Choosing N-representability conditions beyond P, Q and G: one C=C bond and one C–C σ bond of acrylic acid with its C2–C3 bond stretched to 1.75 Å

Acrylic acid (C₃H₄O₂, SMILES C=CC(=O)O, with its heavy atoms numbered from the left), with its C2–C3 bond stretched from 1.48 to 1.75 Å. Bond lengths in Å: C1–C2 1.32. We keep 6 electrons in 6 atom-centred combinations of RHF/6-31G* orbitals, and freeze the other 32. They are 1 = sp(C1→C2), 2 = sp(C2→C1), 3 = sp(C2→C3), 4 = sp(C3→C2), 5 = p(C1), 6 = p(C2).

H = Σ h_pq E_pq + ½ Σ (pq|rs)(E_pq E_rs − δ_qr E_ps), where E_pq = a_p†a_q + b_p†b_q, and a and b annihilate up and down electrons. Our bounds are for this finite model, defined by these rounded integrals, with h_pq = h_qp, (pq|rs) = (qp|rs) = (rs|pq) and all others zero. Repulsion integrals under 3 were replaced by their mean field. All energies are in millihartree.
h11 = −2574, h22 = −2882, h33 = −2732, h44 = −2170, h55 = −2197, h66 = −2584, h12 = −671, h13 = −13, h14 = −36, h23 = −114, h24 = −43, h34 = −332, h56 = −114
(11|11) = 839, (11|22) = 562, (11|33) = 392, (11|44) = 251, (11|55) = 618, (11|66) = 411, (22|22) = 853, (22|33) = 621, (22|44) = 334, (22|55) = 412, (22|66) = 624, (33|33) = 736, (33|44) = 449, (33|55) = 312, (33|66) = 577, (44|44) = 792, (44|55) = 221, (44|66) = 343, (55|55) = 603, (55|66) = 335, (66|66) = 607
(12|12) = 17, (13|13) = 8, (15|15) = 76, (16|16) = 4, (23|23) = 58, (24|24) = 4, (25|25) = 3, (26|26) = 79, (34|34) = 12, (36|36) = 55, (46|46) = 4, (56|56) = 7
(11|12) = 26, (11|13) = −39, (11|14) = −7, (11|23) = 3, (11|24) = 11, (11|34) = −7, (11|56) = −7, (22|12) = 27, (22|14) = −3, (22|23) = 4, (22|24) = 16, (22|34) = −17, (22|56) = −7, (33|12) = −5, (33|13) = 27, (33|23) = 27, (33|34) = 8, (33|56) = −18, (44|13) = 17, (44|23) = 21, (44|24) = −19, (44|34) = 14, (55|12) = 3, (55|13) = −26, (55|14) = −5, (55|23) = 6, (55|24) = 7, (55|34) = −4, (55|56) = −13, (66|12) = 5, (66|13) = 12, (66|23) = 5, (66|24) = 8, (66|34) = −5, (66|56) = −13
(12|13) = −4, (12|56) = 7, (15|16) = 8, (15|25) = 5, (15|26) = 25, (15|35) = −5, (15|36) = 7, (16|25) = 3, (16|26) = 6, (16|36) = 5, (23|24) = −7, (23|34) = 5, (25|26) = 7, (26|35) = −4, (26|36) = 31, (26|46) = 3, (35|36) = −5, (36|46) = 3

How cheaply can we bound the energy E of the lowest singlet to within 0.15? The variational 2-RDM (two-electron reduced density matrix) lower bound, or bootstrap, is a semidefinite program. Its unknowns are the one- and two-body moments (expectation values), and it minimizes ⟨H⟩ under conditions that the true state meets. The moments that it finds, the minimizer, need not be those of any state. They can be taken real, and averaged over spin rotations and the changes of orbitals' signs that leave H unchanged. We start with the sum rules ⟨N⟩ = 6, ⟨E_pq N⟩ = 6⟨E_pq⟩ and ⟨S²⟩ = 0, and with ⟨O†O⟩ ≥ 0 for every O that removes two electrons (the P condition), adds two (Q) or moves one (G). At each step we try further conditions, going on to larger ones, up to a limit, if none gains much. We shortlist them by their results, and from that list keep the cheapest that meets the target, or else the cheapest that gains at least three quarters as much as the best.

For orbital 1, say, α1 = a1†a1, β1 = b1†b1, α1′ = 1 − α1, n1 = E11, q1 = n1 − 1, S1 is its spin, and s1 projects on single occupation. A configuration lists the number of electrons in each orbital. The upper bound comes from a trial state, here the lowest singlet eigenvector, at −10750.985. Its main configurations, with their weights rounded down, are 111111 22.5%, 021111 9.2%, 201111 8.7%, 110211 8.4%, 112011 6.1%, 111102 5.9%. Numbers are computed in floating point unless they are called proved. Proved bounds are rounded outwards. Unproved energies and gains can be off by 1 in their last digit, as we round them so that they add up. Working uses the printed numbers, an expectation value given without working uses the unrounded moments, and a 0 may be a small number rounded.

Step 1. P, Q and G give −10755.704, which leaves a gap of 4.719. We show a few of the moments, rounded, in units of 10⁻⁴. We mostly pick ones that differ a lot from the trial state's, or that a test below depends on.
moment | meaning | trial state | minimizer
S3·S4 | spin correlation of sp(C2→C3) and sp(C3→C2) | −4521 | −4581
S3·S5 | spin correlation of sp(C2→C3) and p(C1) | −200 | −310
S3·S6 | spin correlation of sp(C2→C3) and p(C2) | 187 | 299
S4·S5 | spin correlation of sp(C3→C2) and p(C1) | 187 | 294
S4·S6 | spin correlation of sp(C3→C2) and p(C2) | −200 | −309
E32 | an electron from sp(C2→C1) to sp(C2→C3) | 70 | 74
E32² | a pair from sp(C2→C1) to sp(C2→C3) | −54 | −129
Against the trial state, the minimizer changes the terms of H that move no electrons by −7.95. Among the others, it saves most on moving an electron from sp(C2→C1) to sp(C2→C3) (−0.69), then a pair from sp(C2→C1) to sp(C2→C3) (−0.44), then two electrons from sp(C2→C1) and sp(C2→C3) to p(C2) (−0.39).

Erdahl's T1 condition is ⟨O†O + OO†⟩ ≥ 0 for any sum O of products of three annihilators. The three-body terms cancel. T2 is like T1, but for products of a creator followed by two annihilators. The negative eigenvalues of the whole T1 matrix, over spin orbitals, add up to −923 in those units, with most weight on products of the orbitals 345 (8%), 346 (8%), 134 (5%) and 456 (5%). Those of T2 add up to −4190, led by 5†34 (3%), 6†34 (3%), 3†34 (3%) and 4†34 (3%).

To find the numbered tests, we scan thousands of simple inequalities at the minimizer, and pick a few that it breaks, favouring short ones with a large estimated gain.

(1) This tests the amplitude for moving two electrons from sp(C2→C3) and p(C1) to sp(C3→C2) and p(C2) with the T2 operators u = b3†a3a4, v = b5†a4a5 and w = b6†a3a5, writing (u,v) for ⟨u†v + vu†⟩.
(u,u) = ⟨α3β3′α4 + α3′β3α4′⟩ = ⟨½ s3 + ⅔ S3·S4⟩ = ½(6113) + ⅔(−4581) = 2.5
(v,v) = ⟨α4α5β5′ + α4′α5′β5⟩ = ⟨½ s5 + ⅔ S4·S5⟩ = ½(6753) + ⅔(294) = 3572.5
(w,w) = ⟨α3α5β6′ + α3′α5′β6⟩ = ⟨¼ + ¼ q3q5 − ¼ q3q6 − ¼ q5q6 + ⅓ S3·S5 + ⅓ S3·S6 + ⅓ S5·S6⟩ = 2500 + ¼(218) − ¼(−215) − ¼(−3245) + ⅓(−310) + ⅓(299) + ⅓(−5028) ≈ 1740
(u,v) = ⟨a3†b5†b3a5⟩ = ⟨−⅔ S3·S5⟩ = −⅔(−310) ≈ 207
(u,w) = ⟨−a4†b6†b3a5⟩ = ⟨−⅙ E43E65 − ⅓ E63E45⟩ = −⅙(9426) − ⅓(−4374) = −113
(v,w) = ⟨−a4†b6†b5a3⟩ = ⟨−⅓ E43E65 − ⅙ E63E45⟩ = −⅓(9426) − ⅙(−4374) = −2413
For O = 7u − v − w, (O,O) = 49(2.5) + 3572.5 + 1740 − 14(207) − 14(−113) + 2(−2413) = −707, which is impossible. The trial state gives 172.

(2) An odd number of electrons in sp(C2→C3), sp(C3→C2) and p(C1) leaves a net spin. With Y = q3 + q4 − q5 and T = S3 + S4 + S5, Y + 2Tz is odd, so its square is at least 1, and averaging over rotations gives 3Y² + 4T² ≥ 3.
⟨Y²⟩ = ⟨3 − s3 − s4 − s5 + 2 q3q4 − 2 q3q5 − 2 q4q5⟩ = 30000 − 6113 − 6117 − 6753 + 2(−3883) − 2(218) − 2(−213) = 3241
⟨T²⟩ = ⟨¾ s3 + ¾ s4 + ¾ s5 + 2 S3·S4 + 2 S3·S5 + 2 S4·S5⟩ = ¾(6113) + ¾(6117) + ¾(6753) + 2(−4581) + 2(−310) + 2(294) ≈ 5043
⟨3Y² + 4T² − 3⟩ = 3(3241) + 4(5043) − 30000 = −105, which is impossible. The trial state gives 71.

T2′ extends T2 by letting each of its two squares add its own single annihilators, on any of the same orbitals, to O. Braces limit O to some orbitals. Three sets in braces give the orbitals for each of O's three factors. Doublet or quartet limits O to that spin. We can ask that a few orbitals have a positive reduced density matrix, with only the electron numbers and spins that the other orbitals can complete. Its higher moments are new unknowns, shared with any other condition on those orbitals. A triangle inequality says that the probabilities of an occupation pattern on three spin orbitals and of its opposite have a nonnegative sum.
A condition's cost is its number of Lagrange multipliers: one for an equation or inequality, and r(r + 1)/2 for each spin block with r rows, which makes 2034 for P, Q and G. Its least eigenvalue is that of its matrix at the current minimizer, in the moments' units, with a row for each distinct product of operators. Its gain is the rise in the bound when we add it and solve again. A density matrix has a row for each allowed state. Higher moments are chosen to make the least eigenvalue as large as possible, even where kept conditions share them.
To search for good orbitals for a type of condition, we estimate the gains of many choices, solve with up to three of the most promising, and list the best. Other candidates may just take the orbitals of a numbered test. In all we solve with 18 conditions, and list 9.
condition | cost | least eigenvalue | gain
(1) with any coefficients | 6 | −14 | 0.681
(2) for every choice of orbitals | 60 | – | 0.127
doublet T2 on {2,5,6}†{3,4}{3,4} | 78 | −28 | 0.582
T2′ on {1,2} | 81 | 1.4 | 0.000
density matrix of {3,4,5} | 105 | −1.8 | 1.124
T2 on {3,5,6}†{3,5}{4,5} | 276 | −17 | 1.018
T2 on {1,2,3,4,5,6}†{3,4}{3,4} | 321 | −28 | 1.044
T1 on {1,4}{3,4}{1,2,4,5,6} | 433 | −25 | 1.724
all triangle inequalities | 440 | −4.1 | 0.186
We keep T1 on {1,4}{3,4}{1,2,4,5,6}, and the gap falls to 2.995.

Step 2.
moment | meaning | trial state | minimizer
S2·S3 | spin correlation of sp(C2→C1) and sp(C2→C3) | 68 | 91
S3·S5 | spin correlation of sp(C2→C3) and p(C1) | −200 | −233
E32 | an electron from sp(C2→C1) to sp(C2→C3) | 70 | 74
E63² | a pair from sp(C2→C3) to p(C2) | −52 | −148
E63E54 | electrons from sp(C2→C3) to p(C2) and from sp(C3→C2) to p(C1) | 79 | 271

The negative eigenvalues of T1 add up to −592, led by 556 (6%), 566 (5%), 123 (5%) and 456 (5%). Those of T2 add up to −2537, led by 5†34 (4%), 6†34 (4%), 3†56 (3%) and 4†56 (3%).

(3) This tests the amplitude for moving two electrons from sp(C2→C3) and sp(C3→C2) to p(C1) and p(C2) with the T2 operators u = b5†a3a4, v = b5†a5a6 and w = b4†a4a6.
(u,u) = ⟨α3α4β5′ + α3′α4′β5⟩ = ⟨¼ + ¼ q3q4 − ¼ q3q5 − ¼ q4q5 + ⅓ S3·S4 + ⅓ S3·S5 + ⅓ S4·S5⟩ = 0
(v,v) = ⟨α5β5′α6 + α5′β5α6′⟩ = ⟨½ s5 + ⅔ S5·S6⟩ = 24
(w,w) = ⟨α4β4′α6 + α4′β4α6′⟩ = ⟨½ s4 + ⅔ S4·S6⟩ = 2880
(u,v) = ⟨a5†a6†a4a3⟩ = ⟨⅙ E53E64 − ⅙ E63E54⟩ = −3
(u,w) = ⟨a6†b5†b4a3⟩ = ⟨⅙ E53E64 + ⅓ E63E54⟩ = 133
(v,w) = ⟨−a4†b5†b4a5⟩ = ⟨⅔ S4·S5⟩ = 143
For O = 20u + 7v − w, (O,O) = 400(0) + 49(24) + 2880 + 280(−3) − 40(133) − 14(143) = −4106, which is impossible. The trial state gives 2469.

We solve with 21 conditions, and list 12.
condition | cost | least eigenvalue | gain
T2′ on {1,2} | 81 | 1.5 | 0.000
density matrix of {1,3,4} | 105 | −0.88 | 0.162
density matrix of {3,4,5} | 105 | −1.2 | 0.136
T1 on {3,6}{4,5}{3,4,5,6} | 146 | −22 | 0.273
T2 on {3,4,5}†{3,4}{4,6} | 276 | −9.9 | 0.185
doublet T2 on {3,4}†{5,6}{2,3,4} | 300 | −15 | 0.121
T2 on {4,5}†{4,6}{3,4,5} | 308 | −9.4 | 0.153
density matrices of {1,2,6}, {1,3,4}, {2,3,4} and {3,4,5} | 420 | −1.2 | 0.438
all triangle inequalities | 440 | 0.27 | 0.000
quartet T2 on {3,4,5,6}†{1,4,5,6}{3,4,5,6} | 820 | −26 | 0.437
T1 on {2,3,4,5,6} | 875 | −30 | 0.528
T1 on {1,2,3,4,6} | 875 | −15 | 0.688
The last addition has cut the gain of the density matrix of {3,4,5} from 1.124 to 0.136. We keep T1 on {1,2,3,4,6}, and the gap falls to 2.307.

Step 3.
moment | meaning | trial state | minimizer
S1·S2 | spin correlation of sp(C1→C2) and sp(C2→C1) | −4094 | −4141
S3·S5 | spin correlation of sp(C2→C3) and p(C1) | −200 | −217
S5·S6 | spin correlation of p(C1) and p(C2) | −4979 | −5016
E63² | a pair from sp(C2→C3) to p(C2) | −52 | −118
E63E54 | electrons from sp(C2→C3) to p(C2) and from sp(C3→C2) to p(C1) | 79 | 183

The negative eigenvalues of T1 add up to −349, led by 126 (7%), 345 (6%), 346 (6%) and 456 (6%). Those of T2 add up to −1523, led by 6†34 (4%), 5†34 (3%), 5†16 (3%) and 5†56 (3%).

(4) This tests the amplitude for moving two electrons from sp(C3→C2) and p(C1) to sp(C2→C3) and p(C2) with the T2 operators u = b5†a3a4, v = b5†a5a6, w = b3†a4a5 and x = b4†a4a6.
(u,u) = ⟨α3α4β5′ + α3′α4′β5⟩ = ⟨¼ + ¼ q3q4 − ¼ q3q5 − ¼ q4q5 + ⅓ S3·S4 + ⅓ S3·S5 + ⅓ S4·S5⟩ = 3
(v,v) = ⟨α5β5′α6 + α5′β5α6′⟩ = ⟨½ s5 + ⅔ S5·S6⟩ = 19
(w,w) = ⟨β3′α4α5 + β3α4′α5′⟩ = ⟨¼ − ¼ q3q4 − ¼ q3q5 + ¼ q4q5 + ⅓ S3·S4 + ⅓ S3·S5 + ⅓ S4·S5⟩ = 1857
(x,x) = ⟨α4β4′α6 + α4′β4α6′⟩ = ⟨½ s4 + ⅔ S4·S6⟩ = 2889
(u,v) = ⟨a5†a6†a4a3⟩ = ⟨⅙ E53E64 − ⅙ E63E54⟩ = −2
(u,w) = ⟨a5†b5†b3a3⟩ = ⟨½ E53²⟩ = −39
(u,x) = ⟨a6†b5†b4a3⟩ = ⟨⅙ E53E64 + ⅓ E63E54⟩ = 89
(v,w) = ⟨a6†b3†b5a4⟩ = ⟨⅙ E34E65 + ⅓ E64E35⟩ = −75
(v,x) = ⟨−a4†b5†b4a5⟩ = ⟨⅔ S4·S5⟩ = 133
(w,x) = ⟨−a6†b3†b4a5⟩ = ⟨−⅓ E34E65 − ⅙ E64E35⟩ = −2123
For O = 8u + 4v − w − x, (O,O) = 64(3) + 16(19) + 1857 + 2889 + 64(−2) − 16(−39) − 16(89) − 8(−75) − 8(133) + 2(−2123) = −396, which is impossible. The trial state gives 398. Mixing in 396/794 ≈ 50% of the trial state would repair it, so alone it can close at most that much of the gap.

We solve with 16 conditions, and list 9.
condition | cost | least eigenvalue | gain
(4) alone | 1 | – | 0.040
all triangle inequalities | 440 | 0.68 | 0.000
T2′ on {3,4,6} | 606 | −6.6 | 0.021
T2 on {3,4,5}†{4,6}{3,5,6} | 681 | −11 | 0.091
density matrix of {1,2,4,6} | 860 | −0.17 | 0.669
density matrix of {3,4,5,6} | 860 | −0.59 | 0.232
T1 on {2,3,4,5,6} | 875 | −18 | 0.273
doublet T2 on {3,4,5,6}†{3,4}{3,5,6} | 990 | −16 | 0.138
T1 on {2,4,6}{1,2,3,5}{1,2,3,5} | 1110 | −12 | 0.799
We keep the density matrix of {1,2,4,6}, and the gap falls to 1.638.

Step 4.
moment | meaning | trial state | minimizer
S3·S5 | spin correlation of sp(C2→C3) and p(C1) | −200 | −213
S3·S6 | spin correlation of sp(C2→C3) and p(C2) | 187 | 201
E32 | an electron from sp(C2→C1) to sp(C2→C3) | 70 | 76
E63² | a pair from sp(C2→C3) to p(C2) | −52 | −126
E63E54 | electrons from sp(C2→C3) to p(C2) and from sp(C3→C2) to p(C1) | 79 | 184
Against the trial state, the minimizer changes the terms of H that move no electrons by −2.63. Among the others, it saves most on moving a pair from sp(C2→C3) to p(C2) (−0.41), then an electron from sp(C2→C1) to sp(C2→C3) (−0.39), then a pair from sp(C1→C2) to p(C1) (−0.15).

The negative eigenvalues of T1 add up to −348, led by 556 (6%), 356 (6%), 345 (5%) and 456 (5%). Those of T2 add up to −1391, led by 6†34 (4%), 5†34 (4%), 6†56 (3%) and 3†56 (3%).

(5) This tests the amplitude for moving two electrons from sp(C3→C2) and p(C1) to sp(C2→C3) and p(C2) with the T2 operators u = b5†a3a4, v = b3†a4a5 and w = b4†a4a6.
(u,u) = ⟨α3α4β5′ + α3′α4′β5⟩ = ⟨¼ + ¼ q3q4 − ¼ q3q5 − ¼ q4q5 + ⅓ S3·S4 + ⅓ S3·S5 + ⅓ S4·S5⟩ = 3
(v,v) = ⟨β3′α4α5 + β3α4′α5′⟩ = ⟨¼ − ¼ q3q4 − ¼ q3q5 + ¼ q4q5 + ⅓ S3·S4 + ⅓ S3·S5 + ⅓ S4·S5⟩ = 1854
(w,w) = ⟨α4β4′α6 + α4′β4α6′⟩ = ⟨½ s4 + ⅔ S4·S6⟩ = 2894
(u,v) = ⟨a5†b5†b3a3⟩ = ⟨½ E53²⟩ = −37
(u,w) = ⟨a6†b5†b4a3⟩ = ⟨⅙ E53E64 + ⅓ E63E54⟩ = 92
(v,w) = ⟨−a6†b3†b4a5⟩ = ⟨−⅓ E34E65 − ⅙ E64E35⟩ = −2126
For O = 11u − v − w, (O,O) = 121(3) + 1854 + 2894 − 22(−37) − 22(92) + 2(−2126) = −351, which is impossible. The trial state gives 400.

We solve with 19 conditions, and list 9.
condition | cost | least eigenvalue | gain
(5) with any coefficients | 6 | −3.1 | 0.034
T2′ on {1,2} | 81 | 2.8 | 0.000
density matrix of {3,4,6} | 105 | −0.90 | 0.108
density matrix of {2,3,4,6} | 860 | −0.35 | 0.457
doublet T2 on {3,4,5}†{3,4,5}{3,4,5,6} | 1035 | −15 | 0.092
T2 on {1,2,3,4,5,6}†{3,4}{4,6} | 1074 | −11 | 0.078
T1 on {1,4,6}{2,3,5,6}{2,3,5,6} | 1110 | −15 | 0.409
T2 on {1,2,3,4,6}†{3,6}{3,4,5} | 1865 | −12 | 0.134
all of T1 | 2695 | −22 | 0.883
We keep all of T1, and the gap falls to 0.755.

Step 5.
moment | meaning | trial state | minimizer
S1·S3 | spin correlation of sp(C1→C2) and sp(C2→C3) | −71 | −79
S2·S3 | spin correlation of sp(C2→C1) and sp(C2→C3) | 68 | 77
S2·S4 | spin correlation of sp(C2→C1) and sp(C3→C2) | −71 | −79
E31 | an electron from sp(C1→C2) to sp(C2→C3) | −18 | −15
E32 | an electron from sp(C2→C1) to sp(C2→C3) | 70 | 73

The negative eigenvalues of T2 add up to −167, led by 5†56 (7%), 6†56 (6%), 6†25 (5%) and 5†16 (4%).

We solve with 7 conditions, and list 5.
condition | cost | least eigenvalue | gain
density matrix of {2,3,4,6} | 860 | −0.04 | 0.101
density matrices of {1,3,5,6} and {2,3,5,6} | 1720 | −0.15 | 0.277
T2′ on {1,3,5,6} | 2928 | −4.6 | 0.071
T2 on {2,3,4,5,6}†{2,5,6}{1,2,3,6} | 6085 | −4.7 | 0.084
T2 on {1,2,3,4,5,6}†{1,4,5,6}{2,3,5,6} | 17277 | −9.4 | 0.357
We keep the density matrices of {1,3,5,6} and {2,3,5,6}, and the gap falls to 0.478.

Step 6.
moment | meaning | trial state | minimizer
S1·S3 | spin correlation of sp(C1→C2) and sp(C2→C3) | −71 | −76
S1·S4 | spin correlation of sp(C1→C2) and sp(C3→C2) | 67 | 72
S2·S3 | spin correlation of sp(C2→C1) and sp(C2→C3) | 68 | 74
E31 | an electron from sp(C1→C2) to sp(C2→C3) | −18 | −15
E32 | an electron from sp(C2→C1) to sp(C2→C3) | 70 | 74

The negative eigenvalues of T2 add up to −137, led by 4†34 (6%), 3†34 (5%), 4†33 (3%) and 1†12 (3%).

We solve with 6 conditions, and list 5.
condition | cost | least eigenvalue | gain
density matrix of {2,3,4,6} | 860 | −0.05 | 0.166
T2 on {1,2,3,4,5,6}†{3,4,6}{3,4,5,6} | 4761 | −0.46 | 0.001
T2 on {1,2,3,4,5,6}†{1,4,5,6}{2,3,5,6} | 17277 | −3.5 | 0.099
T2′ on {1,2,4,5,6}†{1,2,3,4,5}{1,2,3,4,5,6} | 20428 | −10 | 0.376
all of T2 | 27531 | −8.3 | 0.416
The last addition has raised the gain of the density matrix of {2,3,4,6} from 0.101 to 0.166. We keep T2′ on {1,2,4,5,6}†{1,2,3,4,5}{1,2,3,4,5,6}, and the gap falls to 0.102.

These six additions cost 27011, and meet the target. Leaving out each addition in turn would lose 0.000, 0.000, 0.022, 0.017, 0.029 and 0.376. So all of T1, the costliest that the target can spare, could now be dropped, which would save 2695 and leave a gap of 0.119. For comparison, P, Q and G would leave 0.860 with all of T1 at a cost of 2695, or 0.102 with all of T2′ at a cost of 30201.

For the conditions that we kept, the Lagrange multipliers write H as a constant plus terms with nonnegative expectation values (a sum-of-squares certificate, too long to print). Rounding them and the trial state, checking in exact arithmetic and rounding the result outwards proves −10751.088 ≤ E ≤ −10750.985.
Evaluating the certificate in the trial state shows where the remaining gap is, rounded so as to add up: 0.001 in P, 0.005 in Q, 0.018 in G, 0.010 in the density matrix of {1,2,4,6}, 0.010 in all of T1, 0.014 in the density matrices of {1,3,5,6} and {2,3,5,6} and 0.044 in T2′ on {1,2,4,5,6}†{1,2,3,4,5}{1,2,3,4,5,6}. The other conditions have under 0.001 each.